Boundary terms in a cluster bound for the extended Hubbard model of poly(2,6-azulenylene)

An infinite chain of C10H6 units is modelled by one π orbital on each of the sites A, B, C, D, E, F, G, L, M, O (carbon). Each cell's bonds, with the far end's cell offset in brackets, are of seven types:
  α: A–B, A–C, with t = 2.4
  β: B–D, C–E, with t = 2.4
  γ: D–F, E–G, with t = 2.4
  δ: F–L, G–M, with t = 2.4
  ζ: L–O, M–O, with t = 2.4
  θ: D–E, with t = 2.2
  ι: O–A(1), with t = 2.2
Coordination numbers are 3 for A, D, E and O, and 2 for B, C, F, G, L and M.

  H = Σ_bonds [−t T_ij + V q_i q_j] + Σ_sites (U/2) q_i²,

with T_ij = Σ_σ (c†_iσ c_jσ + h.c.) and q_i = n_i − 1. Here V = 1 and U = 5. Energies are in eV. There is n = 1 electron per site, and e is the ground-state energy per site.

Take the clusters I = A0 B0 D0 F0 L0 O0 and II = O0 A1 B1 C1 D1 E1, with sites numbered 1 to 6 in that order. Sites are named by position, so B1 is site B of cell 1. Which equalities between the means of equivalent operators raise their lower bound on e most, starting from equal weights?

Bounds are rounded outwards (lower ones down, upper ones up). Gaps and percentages come from the printed numbers.

Averaging a ground state over the lattice's symmetries keeps its energy and gives equivalent terms equal means. The equivalent sites are B ~ C, D ~ E, F ~ G and L ~ M. So if a cluster operator h has the same total coefficient, for each type of term, as one cell of H − μ Σ q_i, then 10e = ⟨h⟩, which is at least the lowest level λ of h over all sectors of particle number and Sᶻ. Each bound has its own best μ, and a cluster's means refer to a mixture of the lowest states of h with the right density. Cluster I has the bonds α 12, β 23, γ 34, δ 45, ζ 56. Cluster II has the bonds α 23 24, β 35 46, θ 56, ι 12. Equal weights on all their symmetric copies give
  h on I = −2.4(T_12 + T_23) − 4.8(T_34 + T_45 + T_56) + (5/3)(q_1² + q_6²) + 2.5(q_2² + q_3²) + 5(q_4² + q_5²) + (q_1 q_2 + q_2 q_3) + 2(q_3 q_4 + q_4 q_5 + q_5 q_6) − μ[(2/3)(q_1 + q_6) + (q_2 + q_3) + 2(q_4 + q_5)],
  h on II = −1.2(T_23 + T_24 + T_35 + T_46) − 2.2(T_12 + T_56) + (5/6)(q_1² + q_2²) + 1.25(q_3² + q_4² + q_5² + q_6²) + 0.5(q_2 q_3 + q_2 q_4 + q_3 q_5 + q_4 q_6) + (q_1 q_2 + q_5 q_6) − μ[(1/3)(q_1 + q_2) + 0.5(q_3 + q_4 + q_5 + q_6)],
and, adding the two λ, e ≥ −3.0703 at μ ≈ −0.14. The largest sector has 400 states. Some of the means that should agree are (uncertified)
  q_1² in I 0.353, q_2² in II 0.475;
  q_2² in I 0.371, q_3² in II 0.285;
  q_3² in I 0.402, q_5² in II 0.427;
  q_6² in I 0.405, q_1² in II 0.477;
  T_12 in I 1.808, T_23 in II 0.578;
  q_1 q_2 in I −0.316, q_2 q_3 in II −0.050;
  T_23 in I 0.621, T_35 in II 1.185;
  q_2 q_3 in I −0.060, q_3 q_5 in II −0.149;
  q_2 in I −0.005, q_3 in II 0.047;
  q_6 in I 0.010, q_1 in II −0.143.

Upper bounds come from trial states. Uncorrelated sites, filled at random so as to minimize just the on-site terms, have energy 0. A Hartree–Fock state with no appreciable local spins and about equal densities on equivalent sites gives e ≤ −2.2240. Matrix-product states of bond dimension 16, 40 and 100 give e ≤ −2.2348, −2.3202 and −2.3363. A gap is the distance from a lower bound to −2.3363, relative to the energy 2.3363 gained over the uncorrelated sites.

If operators O₁ and O₂ are equivalent in the lattice, a multiple of O₁ − O₂ may be added to h, and the best one forces ⟨O₁⟩ = ⟨O₂⟩. Below, operators are averaged over the permutations generated by (3 4)(5 6) in II. We write S_i for the spin at i, Y_ij = Σ_σ (c†_iσ c_jσ + h.c.)(n_i,−σ − n_j,−σ)², S_ij = ½ c†_i σ c_j + h.c. (σ being the Pauli matrices) and R_kij = c†_k↑ c†_k↓ (c_i↓ c_j↑ + c_j↓ c_i↑) + h.c. For the five types of operator whose means disagree most, among simple ones on up to three orbitals, imposing just the most violated relation gives
  Y_12 in I − Y_23 in II, with mean 1.399: e ≥ −2.8686;
  T_12 in I − T_23 in II, with mean 1.230: e ≥ −2.9099;
  T_35 in II − T_23 in I, with mean 0.564: e ≥ −3.0512;
  Y_35 in II − Y_23 in I, with mean 0.526: e ≥ −3.0507;
  q_3² T_12 in I − q_5² T_23 in II, with mean 0.462: e ≥ −3.0106.
Each step below makes such trials and keeps the best, reoptimizing all coefficients. An arrow is a translation, and ~ another symmetry.
step | O₁ | O₂ | their sites | ⟨O₁⟩, ⟨O₂⟩ before | both after | lower bound | its rise as a share of the starting gap
1 | Y_12 in I | Y_23 in II | A0 B0 → A1 B1 | 1.720, 0.321 | 0.561 | −2.8686 | 27%
2 | S_2·S_3 in II | S_1·S_2 in I | A1 B1 → A0 B0 | −0.075, −0.357 | −0.074 | −2.8516 | 2.3%
3 | q_2² T_35 in II | q_1² T_23 in I | A1 B1 D1 → A0 B0 D0 | 0.551, 0.189 | 0.299 | −2.8472 | 0.6%
4 | q_2² in I | q_3² in II | B0 → B1 | 0.366, 0.235 | 0.268 | −2.8411 | 0.8%
5 | S_3·S_25 in II | S_2·S_13 in I | B1 A1 D1 → B0 A0 D0 | −0.114, −0.270 | −0.204 | −2.8354 | 0.8%
6 | q_6 in I | q_1 in II | O0 → O0 | −0.003, −0.317 | −0.041 | −2.8283 | 1.0%
7 | T_13 in I | T_25 in II | A0 D0 → A1 D1 | −0.008, −0.132 | −0.085 | −2.8270 | 0.2%
8 | R_213 in I | R_325 in II | B0 A0 D0 → B1 A1 D1 | 0.226, 0.175 | 0.193 | −2.8250 | 0.3%
9 | T_12 in I | T_23 in II | A0 B0 → A1 B1 | 0.993, 0.899 | 0.932 | −2.8240 | 0.1%

At step 2 the largest mismatch, 0.366 between q_2² T_35 in II and q_1² T_23 in I, would have gained 0.0057, against 0.0170 for the one kept. Steps 1, 2, 3, 5, 7 and 8 bring in operators that h did not contain. Rounded to three decimals, the final certificate, at μ = 0.002, adds to h
  1.069(Y_12 in I − Y_23 in II) + 1.066(S_2·S_3 in II − S_1·S_2 in I) + 1.072(q_2² T_35 in II − q_1² T_23 in I) + 0.491(q_2² in I − q_3² in II) + 1.354(S_3·S_25 in II − S_2·S_13 in I) + 0.394(q_6 in I − q_1 in II) + 0.214(T_13 in I − T_25 in II) + 0.925(R_213 in I − R_325 in II) + 0.23(T_12 in I − T_23 in II).
With 0, 1, 2, … electrons the lowest levels are about 26.44, 10.49, −2.06, −9.92, −15.76, −17.874, −17.874, −17.874, −15.60, −9.51, −1.45, 11.20, 27.20 on I; 10.57, 4.94, −1.08, −5.36, −8.60, −9.88, −10.366, −10.318, −9.69, −5.91, −0.87, 4.57, 9.78 on II. The proved minima give e ≥ [−17.8740 − 10.3659]/10 ≥ −2.8240.

Optimizing the weights of H's terms imposes 12 relations and gives −2.8196. Whole families, with P_ij = c†_i↑ c†_i↓ c_j↓ c_j↑ + h.c. and X_ij = Σ_σ (c†_iσ c_jσ + h.c.)(n_i,−σ − ½), add to that:
family | more relations | lower bound | share of that gap closed
+ S_i·S_j | 3 | −2.8160 | 0.7%
+ Y_ij | 3 | −2.8165 | 0.6%
+ q_k² S_i·S_j | 3 | −2.8173 | 0.5%
+ S_k·S_ij | 3 | −2.8186 | 0.2%
+ q_i² q_j² | 3 | −2.8189 | 0.1%
+ X_ij | 6 | −2.8189 | 0.1%
+ q_k T_ij | 3 | −2.8190 | 0.1%
+ T_ij | 1 | −2.8190 | 0.1%
+ P_ij | 3 | −2.8191 | 0.1%
+ the families on up to two orbitals together | 26 | −2.8141 | 1.1%
+ the families on up to three orbitals together | 45 | −2.8136 | 1.2%
The first eight families' largest mismatches at the optimized weights are S_2·S_3 in II −0.116 against S_1·S_2 in I −0.327; Y_12 in I 0.758 against Y_23 in II 0.597; q_5² S_2·S_3 in II −0.047 against q_3² S_1·S_2 in I −0.127; S_2·S_13 in I −0.131 against S_3·S_25 in II −0.179; q_1² q_2² in I 0.157 against q_2² q_3² in II 0.137; X_23 in II −0.006 against X_12 in I −0.067; q_3 T_25 in II −0.163 against q_2 T_13 in I −0.192; T_13 in I −0.030 against T_25 in II −0.105.
The families R_kij, q_k² T_ij, q_i q_j², q_i q_j, q_k S_i·S_j and q_k q_i q_j, with 17 relations in all, gain next to nothing alone and have no row. The last row took 3 s from a warm start, and the nine chosen relations reach 96% of its gain over their starting point.

The gap 0.4773 of the best bound splits among the terms of H by the difference of their uncertified means:
term | coefficient per site | mean in the bound | in the best trial state | part of the gap
q_i² on B and C | 0.5 | 0.2737 | 0.3887 | 0.0575
q_i² on L and M | 0.5 | 0.4065 | 0.3839 | −0.0113
T_ij on α bonds | −0.48 | 0.9237 | 1.1524 | −0.1098
q_i q_j on α bonds | 0.2 | −0.1019 | −0.1462 | −0.0089
T_ij on β bonds | −0.48 | 0.8531 | 1.2264 | −0.1792
q_i q_j on β bonds | 0.2 | −0.0941 | −0.1607 | −0.0133
T_ij on γ bonds | −0.48 | 1.6049 | 1.1395 | 0.2234
q_i q_j on γ bonds | 0.2 | −0.2746 | −0.1476 | 0.0254
T_ij on δ bonds | −0.48 | 0.8711 | 1.3013 | −0.2065
q_i q_j on δ bonds | 0.2 | −0.1013 | −0.1792 | −0.0156
T_ij on ζ bonds | −0.48 | 1.7289 | 1.1392 | 0.2831
q_i q_j on ζ bonds | 0.2 | −0.3116 | −0.1469 | 0.0329
T_ij on θ bonds | −0.22 | 1.5929 | 0.6171 | 0.2147
q_i q_j on θ bonds | 0.1 | −0.2791 | −0.0610 | 0.0218
T_ij on ι bonds | −0.22 | 1.4391 | 0.7326 | 0.1554
q_i q_j on ι bonds | 0.1 | −0.2353 | −0.0785 | 0.0157
Four smaller terms, not listed, make up −0.0083. These approximate parts add up to 0.4770.

Result: −2.8136 ≤ e ≤ −2.3363 eV, a gap of 20%. The lower bound comes from adding the families on up to three orbitals together, by a separate certificate that is not shown. The best mean-field energy found, −2.2240, is too high by 0.1123 to 0.5896.